Barta's bound for the XY model on a ring of 8 with third-neighbour bonds

For 8 spins 1/2, H = Σ (SᵢˣSⱼˣ + SᵢʸSⱼʸ) over 16 bonds: 1–2, 1–4, 1–6, 1–8, 2–3, 2–5, 2–7, 3–4, 3–6, 3–8, 4–5, 4–7, 5–6, 5–8, 6–7, 7–8. Bound the lowest energy E with total Sᶻ = 0, and the step from E to the lowest energy with Sᶻ = 1.

Bounds are rounded outwards (lower ones down, upper ones up) unless marked “about”, and the stars' minima are rounded down. Errors and the step's range come from the printed bounds.

Rotating the sublattice {1,3,5,7} by π about z (Marshall) makes every exchange element −1/2, so E ≥ min Hψ/ψ for any ψ > 0 on the 70 configurations with 4 spins down. If a counts antiparallel bonds, ψ = 1 has Hψ/ψ = −0.5a. As a is at most 16 and averages 16×2×4×4/(8×7) = 64/7, −8 ≤ E ≤ −4.571.

Take ψ = tᵃ with t = 1.09. Exchanging an antiparallel bond's spins adds −½t^(the change in a) to the diagonal energy. The worst configuration at each a:
a | configurations | down spins of the worst | Hψ/ψ
16 | 2 | {1,3,5,7} | −½(16t⁻⁶) ≥ −4.771
10 | 32 | {1,2,3,5} | −½(t⁶ + 9t⁻²) ≥ −4.627
8 | 36 | {1,2,3,4} | −½(8t²) ≥ −4.753
So E ≥ −4.771. Raising t worsens the row a = 8, and lowering it a = 16. Numerically, those values of a hold 41% and 9.1% of the true state's weight.

For comparison, a star of d bonds with Sᶻ = m has its lowest level at −Δ/4 − ½√((d+1)²/4 + (Δ² − 1)m²) if |m| ≤ (d − 1)/2, where Δ = 0 is the zz coupling. Its polarized states, at Δd/4, lie higher. H is the sum of the stars of 4 bonds around {1,3,5,7}, with the minima −½√(2.5² − 1×0.5²), so E ≥ −4×1.225 = −4.9.

The eigenvector certifies −4.69042 ≤ E ≤ −4.69041. Barta's and Rayleigh's bounds, each optimized, with parameters counted after symmetry and errors relative to that upper end:
  tᵃ (1 parameter): −4.757 (1.4%) and −4.68996 (0.0096%)
  + pairs at distance 2 (1 parameter): −4.757 (1.4%) and −4.68996 (0.0096%)
Rayleigh's best t is about 1.090, and at its unrounded value Barta's bound is about −4.78.

With 3 spins down, such functions give [−4.37229, −4.37228]. So by them alone the step lies between −4.37229 + 4.68996 = 0.31767 and −4.37228 + 4.757 = 0.38472. That sector's eigenvector certifies [−4.37229, −4.37228], and the two eigenvectors narrow the difference to [0.31812, 0.31814].